Raising a lower bound with dressed operators: two C–H σ bonds and two lone pairs of thiirane with its C2–H7 bond stretched to 1.25 Å

Thiirane (C₂H₄S, SMILES C1CS1, with its heavy atoms numbered from the left), with its C2–H7 bond stretched from 1.08 to 1.25 Å. Bond lengths in Å: C2–H6 1.08. We keep 8 electrons in 6 atom-centred combinations of RHF/cc-pVDZ orbitals, and freeze the other 24. They are 1 = sp(C2→H6), 2 = s(H6), 3 = s(S), 4 = p(S), 5 = sp(C2→H7), 6 = s(H7).

Let a_p and b_p remove an up and a down electron from orbital p, and E_pq = a_p†a_q + b_p†b_q. Then H = Σ h_pq E_pq + ½ Σ (pq|rs) (E_pq E_rs − δ_qr E_ps) is defined by these rounded integrals, with h_pq = h_qp and (pq|rs) = (qp|rs) = (rs|pq). Any others are set to zero. That can drop small repulsion integrals. With that and the rounding, this H is only a model of the active space. Energies are in millihartree.
h11 = −2925, h22 = −2275, h33 = −2925, h44 = −2563, h55 = −2896, h66 = −2219, h12 = −415, h13 = 14, h14 = −45, h15 = −76, h16 = −54, h23 = 1, h24 = 12, h25 = −51, h26 = −37, h34 = −1, h35 = 13, h36 = 1, h45 = 48, h46 = −7, h56 = −301
(11|11) = 820, (11|22) = 507, (11|33) = 227, (11|44) = 253, (11|55) = 633, (11|66) = 345, (22|22) = 802, (22|33) = 184, (22|44) = 202, (22|55) = 370, (22|66) = 245, (33|33) = 561, (33|44) = 464, (33|55) = 226, (33|66) = 178, (44|44) = 471, (44|55) = 252, (44|66) = 194, (55|55) = 780, (55|66) = 460, (66|66) = 764
(12|12) = 16, (15|15) = 61, (16|16) = 5, (25|25) = 8, (34|34) = 92, (56|56) = 14
(11|12) = 6, (11|13) = −4, (11|14) = −15, (11|15) = 18, (11|16) = 20, (11|23) = −7, (11|25) = 4, (11|26) = −4, (11|34) = 5, (11|36) = −4, (11|45) = 5, (11|56) = −26, (22|12) = 28, (22|14) = −7, (22|15) = 13, (22|16) = 13, (22|23) = −13, (22|25) = −29, (22|26) = −8, (22|34) = 12, (22|56) = −9, (33|15) = −13, (33|23) = 4, (33|36) = 4, (44|15) = −17, (44|16) = 4, (44|25) = 4, (55|12) = −22, (55|14) = −5, (55|15) = 24, (55|16) = 5, (55|23) = −5, (55|25) = 26, (55|34) = −5, (55|35) = −4, (55|36) = −5, (55|45) = 13, (66|12) = −7, (66|15) = 20, (66|16) = −18, (66|25) = 16, (66|26) = −4, (66|34) = −12, (66|36) = −10, (66|45) = 6, (66|56) = 17
(12|15) = 4, (12|25) = −4, (15|16) = −7, (15|25) = −6, (15|56) = 5

E₀ is the lowest energy of this finite-basis H for 8 electrons with total spin 0. ⟨H⟩ is linear in the moments γ_pq = ⟨E_pq⟩ and Γ(pq|rs) = ⟨E_pq E_rs⟩ − δ_qr γ_ps, the spin-free one- and two-electron reduced density matrices (RDMs). As H is real, we can take the state to be real, with γ_pq = γ_qp and Γ(pq|rs) = Γ(rs|pq) = Γ(qp|sr). Minimizing ⟨H⟩ over all values of the moments that meet a chosen set of necessary conditions is a semidefinite program, and gives a lower bound (the variational 2-RDM method, or bootstrap).

Our operators are the excitations E_pq, the triplet excitations M_pq = √6 b_p†a_q, the singlet pairs S_pq = b_q a_p + b_p a_q, the triplet pairs T_pq = √6 a_q a_p, the hole pairs S† and T†, and c_p = √2 a_p and c†. The square roots only clear fractions. Averaging a state over all directions of its spin leaves γ and Γ unchanged, so we always do so, for trial states too. Then γ and Γ determine the averages of our operators' products, through ⟨a_p†a_q⟩ = γ_pq/2, ⟨a_p†b_r†b_s a_q⟩ = [2Γ(pq|rs) + Γ(ps|rq)]/6 and ⟨a_p†a_r†a_s a_q⟩ = [Γ(pq|rs) − Γ(ps|rq)]/6, and the same with a and b exchanged.

The N-representability conditions that we impose are:
- Sum rules, two for the number of electrons and one for the total spin: Σ γ_pp = 8, Σ_r Γ(pq|rr) = 7γ_pq and Σ_r Γ(pr|rq) = −2γ_pq.
- The square O†O has ⟨O†O⟩ ≥ 0 for every real combination O of the operators in a chosen basis, so that their moment matrix ⟨A†B⟩ is positive semidefinite. It has a block for each type of operator, and the constant 1 counts as type E. Complete blocks give the P (S, T), Q (S†, T†) and G (E, M) conditions.

For a cubic operator O, the three-body terms cancel in the anticommutator {O†, O} = O†O + OO†, which we take as its square. So ⟨{O†, O}⟩ ≥ 0 is one more condition on the same moments (Erdahl). Cubic operators in the basis get blocks of their own, with entries ⟨{A†, B}⟩. The blocks Ec and Ma hold the products E_pq c_r (spin 1/2) and M_pq a_r (spin 3/2), and if complete they give the T2 condition. Sc and Ta hold S_pq c_r (spin 1/2) and T_pq a_r (spin 3/2), and give T1. Not all are independent, as S_pq c_r + S_qr c_p + S_rp c_q = 0.

This H is small enough to diagonalize, so we do that first. To make a trial state, we take the main kets of the exact lowest state, and optimize and round their amplitudes. This trial state, which we don't normalize, gives an upper bound. In its kets, pq creates the singlet pair a_p†b_q† + a_q†b_p†, and pp creates a_p†b_p†.
ψ = 1000|12 33 44 56⟩ + 962|11 33 44 56⟩ + 877|12 33 44 55⟩ + 801|11 33 44 55⟩ + 723|11 33 44 66⟩ + 697|22 33 44 56⟩ + 679|12 33 44 66⟩ + 674|22 33 44 55⟩ + 440|22 33 44 66⟩ + 125|12 33 46 55⟩ + 111|11 33 46 55⟩ − 104|11 24 33 56⟩ + 96|22 33 46 55⟩ − 92|12 33 45 66⟩ − 86|11 33 45 66⟩ − 85|11 24 33 55⟩ − 80|11 24 33 66⟩ + 78|14 22 33 56⟩ + 67|14 22 33 55⟩ − 66|22 33 45 66⟩ + 56|14 22 33 66⟩ − 37|26 33 44 55⟩ + 35|15 26 33 44⟩ − 31|33 44 55 66⟩ − 25|11 22 33 44⟩ + 23|11 23 44 56⟩ − 23|11 26 33 44⟩ − 23|13 22 44 56⟩ − 22|13 22 44 55⟩ − 21|11 35 44 66⟩ − 21|16 33 44 55⟩ + 20|11 23 44 55⟩ − 20|12 35 44 66⟩ + 19|12 36 44 55⟩ + 18|11 36 44 55⟩ + 16|11 23 44 66⟩ − 15|13 22 44 66⟩ − 15|15 22 33 44⟩ − 14|22 35 44 66⟩ + 14|22 36 44 55⟩ − 13|11 25 33 44⟩ − 13|15 33 44 66⟩ − 11|16 22 33 44⟩ − 10|11 26 33 55⟩ + 9|12 33 55 66⟩ + 8|11 25 33 66⟩ + 8|16 22 33 55⟩ + 7|11 22 33 56⟩ + 7|11 33 55 66⟩ + 7|22 33 55 66⟩ − 6|15 22 33 66⟩ + 5|11 22 33 55⟩ + 5|11 22 33 66⟩ − 5|14 33 55 66⟩ + 4|11 22 33 45⟩ − 4|25 33 44 66⟩ + 3|11 23 46 55⟩ + 3|11 24 35 66⟩ − 3|13 22 46 55⟩ − 3|15 24 33 66⟩ + 3|16 24 33 55⟩ + 2|11 22 34 56⟩ − 2|12 34 55 66⟩ + 2|13 22 45 66⟩
Its energy is U ≈ −13860.443, and its correlation energy, counted from the determinant of its most occupied natural orbitals, is 35. The orbitals hold 1.13, 0.88, 2.00, 1.98, 1.10 and 0.92 electrons, each rounded separately. By the gap we mean U minus the lower bound, and by a gain or loss a rise or fall of the lower bound. We also use E₀ to judge our progress and decide when to stop.

We start with every linear and quadratic operator in the basis. The bound is then −13861.291.

The solver's cost grows with the size of the moment matrix, so here we add dressed operators: fixed combinations of up to 7 terms, each of which takes only one row. To find candidates, we take the matrix that each cubic block would have if it were complete, as 1 − θ times its value at the minimizer plus θ times its value in ψ. We search it for small submatrices with a negative eigenvalue, and round the lowest eigenvectors of the most promising. There are three ways to use each: imposing only its own square, adding it to the basis as one operator, so that it can mix with the others in its block, and adding each of its terms separately. Each way includes the one before. At each step we try each candidate as one operator, and keep the one that gains most. Afterwards we compare the three ways for the winner and a random sample of the others. Choices are made before rounding, and ties or very near ties are broken arbitrarily. Gains, losses and computed bounds follow from the rounded gaps, so a very small gain or loss shows as zero. Moments, matrix entries, weights and other diagnostics are each rounded from unrounded values, so they can disagree in the last digits, or show as zero when small. Numbers are computed in floating point unless they are called proved. Proved bounds are rounded outwards, and the windows between them come from the printed numbers, as do percentages. By the minimizer we mean the optimal moments, taken near their analytic centre if they aren't unique.

The dual solution is a certificate: it writes ⟨H⟩ as the bound plus nonnegative terms, such as weighted squares. A term's slack is its value in ψ, so the slacks add up to the gap and show where the bound, or ψ, falls short. In a tight certificate, an operator's square can therefore have a large weight only if the operator nearly annihilates ψ. A certificate's split into squares isn't unique, so squares that we quote in different places can come from different splits.

Step 1. The gap is 0.848. We try 14 candidates, and show 6.
Slack in each block or other part of the certificate, leaving out any that rounds to zero: E 0.47, M 0.23, S 0.04, S† 0.06, T† 0.05.
Terms with most slack, taking at most one from each block: the square of E11 + 0.94 E22 − 0.83 E55 − 0.8 E66 + … with weight 106 has 0.32; the square of M11 − 0.72 M55 + 0.63 M34 − 0.53 M12 + … with weight 48 has 0.20.
The minimizer has Γ(56|65) = 0.5874 (0.5847 in ψ; coefficient 14 in ⟨H⟩, counting every term with this moment) and Γ(15|51) = −0.632 (−0.627 in ψ; coefficient 61 in ⟨H⟩). For A = M55a6, B = M65a6, C = M11a6 and D = M12a5,
⟨{A†, A}⟩ = 3γ55 − 3Γ(55|55) − Γ(55|66) − 2Γ(56|65) = 0.01617
⟨{A†, B}⟩ = 3γ56 − 3Γ(55|56) − 3Γ(56|66) = −0.02103, ⟨{B†, B}⟩ = 3γ66 − Γ(55|66) − 2Γ(56|65) − 3Γ(66|66) = 0.0291
⟨{A†, C}⟩ = −Γ(11|55) − 2Γ(15|51) = 0.0463, ⟨{B†, C}⟩ = −Γ(11|56) − 2Γ(15|61) = −0.0051, ⟨{C†, C}⟩ = 3γ11 − 3Γ(11|11) − Γ(11|66) − 2Γ(16|61) = 1.685
⟨{A†, D}⟩ = Γ(12|65) + 2Γ(15|62) = 0.0321, ⟨{B†, D}⟩ = Γ(12|66) + 2Γ(16|62) = −0.0062, ⟨{C†, D}⟩ = Γ(12|65) − Γ(15|62) = 1.439, ⟨{D†, D}⟩ = 3γ11 − 2Γ(11|22) − 2Γ(11|55) − Γ(12|21) − Γ(15|51) + Γ(22|55) − Γ(25|52) = 1.301
So O = A + 0.7B − 0.13C + 0.12D has ⟨{O†, O}⟩ = −0.0011, against 0.0032 in ψ.
θ | O | ⟨{O†, O}⟩ | in ψ | gain from its square | as one operator | as separate terms
0 | E51c2 − 0.8 E62c1 − 0.76 E52c1 + 0.76 E61c2 + 0.2 E62c2 − 0.03 E25c2 − 0.03 E26c2 | −0.0027 | 0.012 | 0.011 | 0.011 | 0.013
0 | M61a2 − 0.7 M65a6 − 0.2 M22a5 + 0.15 M21a6 + 0.1 M62a4 − 0.1 M64a5 − 0.02 M61a3 | −0.0036 | 0.0049 | 0.075 | 0.075 | 0.193
0 | M55a6 + 0.7 M65a6 − 0.13 M11a6 + 0.12 M12a5 | −0.0011 | 0.0032 | 0.020 | 0.020 | 0.021
0 | S66c5 + 0.8 S55c6 − 0.5 S26c1 − 0.4 S15c2 − 0.22 S22c5 − 0.2 S11c6 | −0.0069 | 0.0061 | 0.037 | 0.037 | 0.047
0.7 | S22c1 + 0.8 S11c2 − 0.47 S26c5 − 0.42 S15c6 − 0.26 S66c1 − 0.23 S55c2 + 0.02 S22c5 | −0.0082 | 0.0018 | 0.066 | 0.066 | 0.099
0.7 | S22c1 + 0.8 S11c2 − 0.52 S26c5 − 0.48 S15c6 − 0.3 S66c1 − 0.26 S55c2 | −0.0085 | 0.0027 | 0.062 | 0.062 | 0.096
We keep M61a2 − 0.7 M65a6 − 0.2 M22a5 + 0.15 M21a6 + 0.1 M62a4 − 0.1 M64a5 − 0.02 M61a3. To see why M65a6 and M64a5 go together, note that M65a6|12 33 46 55⟩ = −M64a5|12 33 44 55⟩. These kets have amplitudes 125 and 877 in ψ, so they cancel in M65a6 + 0.14 M64a5. Its square averages to 0.0033 in ψ, against 0.031 for M65a6 alone.

Step 2. The gap is 0.773. We try 8 candidates, and show 5.
The minimizer has Γ(15|51) = −0.632 (−0.627 in ψ; coefficient 61 in ⟨H⟩) and Γ(26|62) = −0.413 (−0.408 in ψ; coefficient 0 in ⟨H⟩). For A = S15c6, B = S26c5, C = S16c5 and D = S25c6,
⟨{A†, A}⟩ = 4 − 2γ11 − 2γ55 − 2γ66 + 2Γ(11|55) + Γ(11|66) + 2Γ(15|51) + Γ(55|66) = 0.5701
⟨{A†, B}⟩ = γ12 − Γ(12|55) − Γ(12|66) − Γ(15|52) − Γ(16|62) = −0.0080, ⟨{B†, B}⟩ = 4 − 2γ22 − 2γ55 − 2γ66 + Γ(22|55) + 2Γ(22|66) + 2Γ(26|62) + Γ(55|66) = 0.5702
⟨{A†, C}⟩ = −2 + γ11 + γ55 + γ66 − Γ(11|55) − Γ(11|66) − Γ(15|51) − Γ(16|61) + Γ(56|65) = 0.5935, ⟨{B†, C}⟩ = −2γ12 + Γ(12|55) + 2Γ(12|66) + 2Γ(16|62) = 0.0090, ⟨{C†, C}⟩ = 4 − 2γ11 − 2γ55 − 2γ66 + Γ(11|55) + 2Γ(11|66) + 2Γ(16|61) + Γ(55|66) = 0.6651
⟨{A†, D}⟩ = −2γ12 + 2Γ(12|55) + Γ(12|66) + 2Γ(15|52) = 0.0221, ⟨{B†, D}⟩ = −2 + γ22 + γ55 + γ66 − Γ(22|55) − Γ(22|66) − Γ(25|52) − Γ(26|62) + Γ(56|65) = 0.5934, ⟨{C†, D}⟩ = γ12 − Γ(12|55) − Γ(12|66) − Γ(15|52) − Γ(16|62) = −0.0080, ⟨{D†, D}⟩ = 4 − 2γ22 − 2γ55 − 2γ66 + 2Γ(22|55) + Γ(22|66) + 2Γ(25|52) + Γ(55|66) = 0.6629
So O = A + B − 0.9C − 0.9D has ⟨{O†, O}⟩ = −0.0054, against 0.0084 in ψ.
θ | O | ⟨{O†, O}⟩ | in ψ | gain from its square | as one operator | as separate terms
0 | M11a2 − 0.3 M21a2 − 0.16 M51a6 + 0.16 M52a5 + 0.1 M11a4 − 0.03 M11a3 − 0.02 M64a6 | −0.0020 | 0.0015 | 0.047 | 0.099 | 0.166
0 | M11a2 + 0.11 M52a5 − 0.1 M51a6 + 0.08 M11a4 − 0.02 M11a3 | −0.0014 | 0.0013 | 0.056 | 0.084 | 0.130
0.7 | M65a6 + 0.15 M64a5 − 0.09 M61a5 + 0.08 M22a5 − 0.07 M21a6 − 0.055 M52a5 − 0.02 M53a5 | −0.0018 | 0.00047 | 0.057 | 0.104 | 0.264
0 | S15c2 + S26c1 − 0.7 S25c1 − 0.6 S16c2 + 0.2 S22c5 + 0.16 S11c6 | −0.0074 | 0.0049 | 0.030 | 0.030 | 0.038
0 | S15c6 + S26c5 − 0.9 S16c5 − 0.9 S25c6 | −0.0054 | 0.0084 | 0.010 | 0.010 | 0.016
We keep M65a6 + 0.15 M64a5 − 0.09 M61a5 + 0.08 M22a5 − 0.07 M21a6 − 0.055 M52a5 − 0.02 M53a5.

Step 3. The gap is 0.669. We try 8 candidates, and show 6.
θ | O | ⟨{O†, O}⟩ | in ψ | gain from its square | as one operator | as separate terms
0 | M61a2 − 0.15 M22a5 + 0.14 M21a6 + 0.1 M62a4 − 0.02 M22a4 − 0.02 M61a3 | −0.0016 | 0.0011 | 0.075 | 0.130 | 0.181
0 | M61a2 − 0.1 M22a5 + 0.1 M62a4 + 0.08 M21a6 − 0.02 M61a3 | −0.0013 | 0.00094 | 0.074 | 0.112 | 0.145
0 | M51a2 + M61a2 + 0.1 M11a6 + 0.1 M21a5 + 0.05 M11a5 | −0.00025 | 0.0025 | 0.001 | 0.069 | 0.093
0 | M15a6 + M25a6 + 0.11 M62a5 + 0.08 M52a6 + 0.01 M62a6 | −0.00019 | 0.0023 | 0.001 | 0.001 | 0.072
0 | S66c5 − 0.2 S26c1 + 0.1 S56c4 − 0.07 S22c5 − 0.04 S55c6 + 0.02 S56c3 | −0.0015 | 0.0020 | 0.044 | 0.044 | 0.078
0 | S15c2 − 0.77 S25c1 − 0.76 S16c2 + 0.76 S26c1 + 0.1 S22c6 | −0.00076 | 0.0050 | 0.001 | 0.001 | 0.002
We keep M61a2 − 0.15 M22a5 + 0.14 M21a6 + 0.1 M62a4 − 0.02 M22a4 − 0.02 M61a3. Note that M61a2|11 24 33 56⟩ = M62a4|12 33 44 56⟩. These kets have amplitudes −104 and 1000 in ψ, so they cancel in M61a2 + 0.1 M62a4. Its square averages to 0.0022 in ψ, against 0.018 for M61a2 alone.

Step 4. The gap is 0.539. We try 5 candidates.
Slack by part: E 0.24, M 0.08, S 0.01, S† 0.07, T† 0.03, Ma 0.11.
For A = S26c5, B = S15c6, C = S56c2 and D = S16c5,
⟨{A†, A}⟩ = 4 − 2γ22 − 2γ55 − 2γ66 + Γ(22|55) + 2Γ(22|66) + 2Γ(26|62) + Γ(55|66) = 0.57958
⟨{A†, B}⟩ = γ12 − Γ(12|55) − Γ(12|66) − Γ(15|52) − Γ(16|62) = −0.00786, ⟨{B†, B}⟩ = 4 − 2γ11 − 2γ55 − 2γ66 + 2Γ(11|55) + Γ(11|66) + 2Γ(15|51) + Γ(55|66) = 0.57832
⟨{A†, C}⟩ = −2 + γ22 + γ55 + γ66 − Γ(22|66) + Γ(25|52) − Γ(26|62) − Γ(55|66) − Γ(56|65) = −1.17211, ⟨{B†, C}⟩ = γ12 − Γ(12|55) − Γ(15|52) + Γ(16|62) = −0.01359, ⟨{C†, C}⟩ = 4 − 2γ22 − 2γ55 − 2γ66 + Γ(22|55) + Γ(22|66) + 2Γ(55|66) + 2Γ(56|65) = 2.4176
⟨{A†, D}⟩ = −2γ12 + Γ(12|55) + 2Γ(12|66) + 2Γ(16|62) = 0.00909, ⟨{B†, D}⟩ = −2 + γ11 + γ55 + γ66 − Γ(11|55) − Γ(11|66) − Γ(15|51) − Γ(16|61) + Γ(56|65) = 0.59286, ⟨{C†, D}⟩ = γ12 − Γ(12|66) + Γ(15|52) − Γ(16|62) = −0.00123, ⟨{D†, D}⟩ = 4 − 2γ11 − 2γ55 − 2γ66 + Γ(11|55) + 2Γ(11|66) + 2Γ(16|61) + Γ(55|66) = 0.6559
So O = A + 0.52B + 0.49C − 0.48D has ⟨{O†, O}⟩ = −0.00033, against 0.0017 in ψ.
θ | O | ⟨{O†, O}⟩ | in ψ | gain from its square | as one operator | as separate terms
0 | M55a6 + 0.72 M65a6 + 0.195 M21a6 + 0.19 M12a6 + 0.04 M12a5 | −0.00013 | 0.0030 | 0.000 | 0.026 | 0.095
0 | S66c5 + 0.8 S55c6 − 0.7 S26c5 − 0.65 S22c6 + 0.6 S11c6 + 0.6 S25c6 + 0.3 S16c2 | −0.010 | 0.0071 | 0.023 | 0.023 | 0.024
0 | S26c5 + 0.52 S15c6 − 0.47 S16c5 + 0.46 S56c2 + 0.03 S55c1 | −0.00041 | 0.0016 | 0.002 | 0.002 | 0.002
0 | S26c5 + 0.52 S15c6 + 0.49 S56c2 − 0.48 S16c5 | −0.00033 | 0.0017 | 0.001 | 0.001 | 0.001
0 | S22c5 + 0.89 S11c6 − 0.77 S11c5 − 0.7 S22c6 − 0.44 S12c6 | −0.00043 | 0.0044 | 0.001 | 0.001 | 0.001
We keep M55a6 + 0.72 M65a6 + 0.195 M21a6 + 0.19 M12a6 + 0.04 M12a5.

Step 5. The gap is 0.513. We try 7 candidates, and show 5.
Terms with most slack: the square of E66 − 0.62 E22 + 0.44 E56 − 0.36 + … with weight 211 has 0.11; the square of M65a6 − 0.91 M61a2 + 0.23 M55a6 + 0.2 M22a5 + … with weight 79 has 0.10; the square of M11 − 0.83 M12 + 0.7 M21 + 0.38 M46 + … with weight 28 has 0.044.
The minimizer has Γ(15|51) = −0.6297 (−0.6271 in ψ; coefficient 61 in ⟨H⟩) and Γ(26|62) = −0.4099 (−0.4079 in ψ; coefficient 0 in ⟨H⟩). For A = S15c2, B = S25c1, C = S26c1 and D = S16c2,
⟨{A†, A}⟩ = 4 − 2γ11 − 2γ22 − 2γ55 + Γ(11|22) + 2Γ(11|55) + 2Γ(15|51) + Γ(22|55) = 0.5391
⟨{A†, B}⟩ = −2 + γ11 + γ22 + γ55 − Γ(11|55) + Γ(12|21) − Γ(15|51) − Γ(22|55) − Γ(25|52) = 0.56571, ⟨{B†, B}⟩ = 4 − 2γ11 − 2γ22 − 2γ55 + Γ(11|22) + Γ(11|55) + 2Γ(22|55) + 2Γ(25|52) = 0.6254
⟨{A†, C}⟩ = γ56 − Γ(11|56) − Γ(15|61) − Γ(22|56) − Γ(25|62) = −0.00609, ⟨{B†, C}⟩ = −2γ56 + Γ(11|56) + 2Γ(22|56) + 2Γ(25|62) = 0.0067, ⟨{C†, C}⟩ = 4 − 2γ11 − 2γ22 − 2γ66 + Γ(11|22) + Γ(11|66) + 2Γ(22|66) + 2Γ(26|62) = 0.5426
⟨{A†, D}⟩ = −2γ56 + 2Γ(11|56) + 2Γ(15|61) + Γ(22|56) = 0.0164, ⟨{B†, D}⟩ = γ56 − Γ(11|56) − Γ(15|61) − Γ(22|56) − Γ(25|62) = −0.0061, ⟨{C†, D}⟩ = −2 + γ11 + γ22 + γ66 − Γ(11|66) + Γ(12|21) − Γ(16|61) − Γ(22|66) − Γ(26|62) = 0.5636, ⟨{D†, D}⟩ = 4 − 2γ11 − 2γ22 − 2γ66 + Γ(11|22) + 2Γ(11|66) + 2Γ(16|61) + Γ(22|66) = 0.6256
So O = A − 0.9B + 0.9C − 0.83D has ⟨{O†, O}⟩ = −0.0023, against 0.0077 in ψ.
θ | O | ⟨{O†, O}⟩ | in ψ | gain from its square | as one operator | as separate terms
0 | M51a2 + M61a2 − 0.12 M62a5 − 0.1 M12a6 − 0.1 M22a5 − 0.08 M51a5 + 0.02 M21a5 | −0.0015 | 0.0017 | 0.018 | 0.042 | 0.053
0 | M51a2 + M61a2 − 0.08 M22a5 − 0.07 M12a6 − 0.02 M62a5 | −0.00070 | 0.0019 | 0.005 | 0.047 | 0.050
0 | M51a2 + M61a2 − 0.2 M21a6 − 0.18 M12a6 + 0.05 M21a5 | −0.00039 | 0.0031 | 0.001 | 0.071 | 0.085
0 | S66c5 − 0.8 S26c5 + 0.8 S55c6 − 0.7 S22c6 + 0.65 S11c6 + 0.64 S25c6 + 0.3 S16c2 | −0.0078 | 0.010 | 0.012 | 0.012 | 0.015
0 | S15c2 − 0.9 S25c1 + 0.9 S26c1 − 0.83 S16c2 | −0.0023 | 0.0077 | 0.006 | 0.006 | 0.009
We keep M51a2 + M61a2 − 0.2 M21a6 − 0.18 M12a6 + 0.05 M21a5.

Step 6. The gap is 0.442. We try 4 candidates.
θ | O | ⟨{O†, O}⟩ | in ψ | gain from its square | as one operator | as separate terms
0 | M55a6 − 0.12 M11a6 + 0.1 M12a5 + 0.1 M21a2 + 0.06 M54a5 + 0.05 M54a6 + 0.03 M53a6 | −0.0012 | 0.00094 | 0.027 | 0.054 | 0.085
0 | M55a6 + 0.13 M54a6 − 0.1 M11a6 + 0.09 M12a5 + 0.03 M53a6 | −0.00071 | 0.00093 | 0.012 | 0.019 | 0.046
0 | S22c1 − 0.3 S11c2 − 0.11 S12c4 − 0.09 S55c1 + 0.08 S56c2 + 0.04 S22c3 − 0.02 S16c5 | −0.00085 | 0.0010 | 0.011 | 0.011 | 0.018
0 | S22c1 − 0.35 S11c2 − 0.12 S12c4 − 0.06 S55c1 + 0.06 S56c2 + 0.04 S22c3 | −0.00072 | 0.0010 | 0.007 | 0.007 | 0.011
We keep M55a6 − 0.12 M11a6 + 0.1 M12a5 + 0.1 M21a2 + 0.06 M54a5 + 0.05 M54a6 + 0.03 M53a6. Note that M55a6|12 33 45 66⟩ = M54a5|12 33 44 56⟩. These kets have amplitudes −92 and 1000 in ψ, so they cancel in M55a6 + 0.092 M54a5. Its square averages to 0.0025 in ψ, against 0.017 for M55a6 alone.

Step 7. The gap is 0.388. We try 1 candidate.
θ | O | ⟨{O†, O}⟩ | in ψ | gain from its square | as one operator | as separate terms
0 | S22c1 + 0.8 S11c2 + 0.53 S55c2 − 0.53 S66c2 + 0.1 S45c2 − 0.1 S55c1 + 0.05 S22c5 | −0.0035 | 0.0034 | 0.013 | 0.013 | 0.016
We keep S22c1 + 0.8 S11c2 + 0.53 S55c2 − 0.53 S66c2 + 0.1 S45c2 − 0.1 S55c1 + 0.05 S22c5.

Step 8. The gap is 0.375. We try 1 candidate.
Slack by part: E 0.180, M 0.025, S 0.013, S† 0.023, T† 0.027, Ma 0.088, Sc 0.019.
Terms with most slack: the square of E22 − 0.52 E66 + 0.45 E12 − 0.5 + … with weight 172 has 0.08; the square of M61a2 − 0.97 M55a6 − 0.58 M65a6 + 0.46 M51a2 + … with weight 69 has 0.06.
θ | O | ⟨{O†, O}⟩ | in ψ | gain from its square | as one operator | as separate terms
0 | S55c6 − 0.56 S26c5 − 0.51 S22c6 + 0.48 S11c6 + 0.47 S25c6 + 0.25 S16c2 − 0.14 S55c4 | −0.0020 | 0.0048 | 0.002 | 0.003 | 0.005
We keep S55c6 − 0.56 S26c5 − 0.51 S22c6 + 0.48 S11c6 + 0.47 S25c6 + 0.25 S16c2 − 0.14 S55c4. Note that S55c6|12 33 46 55⟩ = S55c4|12 33 44 55⟩. These kets have amplitudes 125 and 877 in ψ, so they cancel in S55c6 − 0.14 S55c4. Its square averages to 0.0040 in ψ, against 0.041 for S55c6 alone.

Step 9. The gap is 0.372. We try 2 candidates.
θ | O | ⟨{O†, O}⟩ | in ψ | gain from its square | as one operator | as separate terms
0 | S22c1 − 0.16 S66c1 + 0.15 S56c2 − 0.08 S12c4 + 0.02 S12c3 + 0.02 S46c1 + 0.014 S56c4 | −0.00047 | 0.00067 | 0.004 | 0.007 | 0.015
0 | S22c1 − 0.12 S66c1 + 0.117 S56c2 − 0.08 S12c4 + 0.025 S12c3 + 0.01 S56c4 | −0.00026 | 0.00080 | 0.001 | 0.004 | 0.008
We keep S22c1 − 0.16 S66c1 + 0.15 S56c2 − 0.08 S12c4 + 0.02 S12c3 + 0.02 S46c1 + 0.014 S56c4. Note that S22c1|14 22 33 56⟩ = S12c4|12 33 44 56⟩. These kets have amplitudes 78 and 1000 in ψ, so they cancel in S22c1 − 0.078 S12c4. Its square averages to 0.0031 in ψ, against 0.017 for S22c1 alone.

Step 10. The gap is 0.365. We try 3 candidates.
θ | O | ⟨{O†, O}⟩ | in ψ | gain from its square | as one operator | as separate terms
0 | M11a2 + 0.11 M52a5 + 0.11 M61a5 − 0.1 M61a2 + 0.08 M11a4 + 0.026 M51a5 + 0.025 M22a3 | −0.000082 | 0.0010 | 0.000 | 0.026 | 0.063
0 | S22c1 − 0.4 S11c2 − 0.12 S12c4 + 0.06 S56c2 − 0.05 S55c1 + 0.03 S12c3 + 0.01 S22c6 | −0.00057 | 0.00055 | 0.008 | 0.015 | 0.026
0 | S22c1 − 0.4 S11c2 − 0.12 S12c4 + 0.06 S56c2 − 0.05 S55c1 + 0.033 S12c3 | −0.00036 | 0.00085 | 0.003 | 0.010 | 0.016
We keep M11a2 + 0.11 M52a5 + 0.11 M61a5 − 0.1 M61a2 + 0.08 M11a4 + 0.026 M51a5 + 0.025 M22a3.

Step 11. The gap is 0.339. We try 1 candidate.
θ | O | ⟨{O†, O}⟩ | in ψ | gain from its square | as one operator | as separate terms
0 | S22c1 − 0.39 S11c2 − 0.12 S12c4 − 0.05 S55c1 + 0.05 S56c2 + 0.03 S12c3 + 0.015 S22c6 | −0.00038 | 0.00050 | 0.005 | 0.013 | 0.020
We keep S22c1 − 0.39 S11c2 − 0.12 S12c4 − 0.05 S55c1 + 0.05 S56c2 + 0.03 S12c3 + 0.015 S22c6.

Step 12. The gap is 0.326. We try 1 candidate.
θ | O | ⟨{O†, O}⟩ | in ψ | gain from its square | as one operator | as separate terms
0 | S66c5 + 0.66 S55c6 + 0.26 S25c6 + 0.22 S11c6 − 0.21 S22c6 + 0.2 S66c1 − 0.05 S11c5 | −0.00027 | 0.0018 | 0.001 | 0.006 | 0.013
We keep S66c5 + 0.66 S55c6 + 0.26 S25c6 + 0.22 S11c6 − 0.21 S22c6 + 0.2 S66c1 − 0.05 S11c5.

With 12 dressed operators, the bound is −13860.763 and the gap is 0.320. We stop here, because our limited search finds no candidate that gains much, though a wider one might. The operators' squares alone would leave a gap of 0.527, and their separate terms (47 operators) would leave 0.175.
For comparison, a greedy search with up to 12 plain operators, which also adds many operators at once and prunes them, picks these, with the gap after each: M11a2, M11a3, M13a5, M21a2, M21a4, M24a6, M25a6, M52a5, M61a5, M61a6, M62a5 and M64a5 → 0.524.

Completing every cubic block would leave a gap of 0.026.

The sum-of-squares certificate for the conditions that we chose, rounded to rational numbers and verified in exact arithmetic, proves E₀ ≥ −13860.763. These are some of its main squares:
weight | operator | slack
213 | E11 − 0.72 E12 + 0.53 E21 − 0.52 E22 + … | 0.039
168 | E66 + 0.68 E56 − 0.53 E65 − 0.5 E55 + … | 0.054
72 | E55 − 0.85 E22 − 0.42 E12 − 0.4 E56 + … | 0.036
53 | S56† + 0.74 S55† + 0.57 S66† + 0.32 S12† + … | 0.003
32 | M12 − 0.75 M11 − 0.73 M21 + 0.7 M22 + … | 0.009
17 | S12 − 0.63 S22 − 0.57 S11 + 0.51 S56 + … | 0.003
The operator E11 − 1.1 E12 takes an electron from the antibonding combination of sp(C2→H6) and s(H6), φ1 − 1.1φ2 (where φ_p is orbital p), which holds only 0.03 electrons. So its square averages to only 0.062 in ψ, against 1.7 for E11 alone.

With the trial state, we have proved −13860.763 ≤ E₀ ≤ −13860.442, a window of 0.321, or 0.92% of ψ's correlation energy. Our earlier diagonalization gave E₀ ≈ −13860.469, so the lower bound is off by 0.294 and the upper by 0.027.